The occupation of π₄ in methyl vinyl ketone from energy bounds alone

Methyl vinyl ketone, C₄H₆O, has the SMILES C=CC(C)=O, whose order numbers its heavy atoms. Its heavy atoms are held planar, with these (x, y, z) in Å and their images under x → −x: C1 (0, 0.50, 1.61), C2 (0, 1.09, 0.41), C3 (0, 0.38, −0.90), C4 (0, −1.14, −0.93), O5 (0, 1.04, −1.94), H on C1 (0, −0.58, 1.72), H on C1 (0, 1.08, 2.53), H on C4 (−0.88, −1.54, −0.42), H on C4 (0, −1.47, −1.97). The other hydrogens lie on the outer bisectors, with C–H = 1.09 Å. π means odd in x. Ĥ is the Coulomb Hamiltonian of 6 π electrons (32 more are frozen) in 6 orbitals: π₁² π₂² π₃² of Hartree–Fock (RHF) in cc-pVDZ, and the 3 virtual π combinations closest to the STO-3G space. Its rounded integrals define a finite-basis problem, not the continuum one. Energies are in mEh, with totals counted from E(RHF) = −229.822 Eh. The Fock levels are π₁ −600 (41% on C4), π₂ −500 (44% on O5), π₃ −391 (44% on C1), π₄ 176, π₅ 348 (36% on C2) and π₆ 640 (47% each on C4 and H). Percentages are uncertified weights of orbitals on atoms (all H together) and, below, of vectors in excitations i → a of the RHF determinant (only the largest are listed).

ψ is the lowest of 175 ¹A′ states (in Cs), and A is the occupation of π₄, the number of electrons in that orbital. Operators are projected on these states. Enclose ⟨A⟩ in ψ from the concavity of the lowest energy of Ĥ + λA, using a sharp floor under the second level and these trial states, found anew at each λ in fixed orbitals: configuration interaction truncated by excitation rank. Bounds are rounded outwards. Widths are taken from the printed bounds; other table entries, intermediate steps and diagnostics use unrounded values.

As exceptions, the worked example's bounds on ⟨A⟩, its δ, each λ* and ratios quoted in the text come from the printed numbers. The Ritz bound U is rounded up, and Temple's L down.

The RHF value is 0. A's spectrum lies between A₋ = 0 and A₊ = 2. With ψ as a trial state, the lowest ¹A′ level of Ĥ + λA obeys E₀(λ) ≤ E₀(0) + λ⟨A⟩. So ⟨A⟩ is enclosed by a Ritz bound U ≥ E₀(0) and Temple's L = E − σ²/(β − E) ≤ E₀(±λ), where E and σ are a trial state's mean energy and spread. β is the second level (at λ = 0, 22% π₃ → π₄) rounded down, and is proved by an untimed Cholesky factorization after lifting the lowest state. λ is in mEh.

CISDT (120 functions) has U = −59.8. At λ = 500, L = −39.88 − 45.350²/(478 + 39.88) ≈ −43.9, so ⟨A⟩ ≥ (−43.9 + 59.8)/500 ≈ 0.03. At λ = −100, L = −70.22 − 74.674²/(181 + 70.22) ≈ −92.5, so ⟨A⟩ ≤ (−59.8 + 92.5)/100 ≈ 0.33.
λ | E | σ | β | L | ⟨A⟩
−500 | −505.9 | 117 | −321 | −580.2 | ≤ 1.05
−200 | −90.1 | 92.0 | 34 | −158.3 | ≤ 0.50
−100 | −70.2 | 74.7 | 181 | −92.5 | ≤ 0.33
−50 | −64.4 | 69.2 | 248 | −79.8 | ≤ 0.40
−20 | −61.5 | 66.5 | 286 | −74.3 | ≤ 0.73
0 | −59.8 | 64.9 | 309 | −71.3 | –
100 | −53.2 | 58.4 | 404 | −60.7 | ≥ −0.01
200 | −48.5 | 53.8 | 449 | −54.4 | ≥ 0.02
500 | −39.9 | 45.3 | 478 | −43.9 | ≥ 0.03
1000 | −32.8 | 38.4 | 490 | −35.7 | ≥ 0.02
2000 | −26.7 | 32.5 | 498 | −28.8 | ≥ 0.01

Summed over excited states, the uncertified curvature −E₀″(0) is χ = 2×0.128²/412 (69% π₃ → π₄) + 2×0.137²/645 (33% π₂ → π₅) + 2×0.185²/710 (23% π₃² → π₄²) + 2×0.165²/943 (21% π₁ → π₆) + … ≈ 0.000396. If the uncertainty δ = U − L(0) = 11.5 and χ stayed constant, ±λ would give a width of 2δ/λ + χλ, which is least, 0.19, at λ* = √(23.0/0.000396) ≈ 240. At the two best λ, though, E − L is 4.0 and 22. Of the actual 0.30, rounding aside, about 66% comes from the errors of L, 24% from curvature and the rest from the error of U. Upper bounds E cannot replace L: doing so at λ = ±20 would claim [0.0774, 0.0844], and miss the true 0.0885.

For each trial space, trying round λ in a range set by λ*, the excitation gap and A's spread, and with the width in units of 0.0885, the distance from RHF's 0 to the uncertified true 0.0885:
trial | dimension | ms each | δ | λ* | best λ tried | lower | upper | width
RHF | 1 | <0.1 | 180 | 950 | 2000, −100 | A₋ | A₊ | 23
CISD | 55 | 0.4 | 12 | 250 | 500, −100 | 0.03 | 0.34 | 3.5
CISDT | 120 | 0.7 | 12 | 240 | 500, −100 | 0.03 | 0.33 | 3.4
CISDTQ | 165 | 1 | 0.15 | 28 | ±20 | 0.077 | 0.102 | 0.28
CISDTQ5 | 174 | 1 | 0.13 | 26 | ±20 | 0.078 | 0.101 | 0.26

From CISDT to CISDTQ5, δ shrinks 92-fold and the width 13-fold. The largest changes of occupation from RHF are π₁ −0.020, π₂ −0.051, π₃ −0.077, π₄ +0.088 and π₅ +0.049 (uncertified).

Varying C3–O5 (moving its two sides rigidly), with new orbitals, CISDTQ5 gives:
C3–O5 | RHF value | β − U | δ | λ | lower | upper
1.10 Å | 0 | 425 | 0.091 | ±20 | 0.066 | 0.082
1.23 Å | 0 | 371 | 0.13 | ±20 | 0.078 | 0.101
1.40 Å | 0 | 308 | 0.20 | ±20 | 0.103 | 0.137
1.50 Å | 0 | 277 | 0.22 | ±20 | 0.114 | 0.154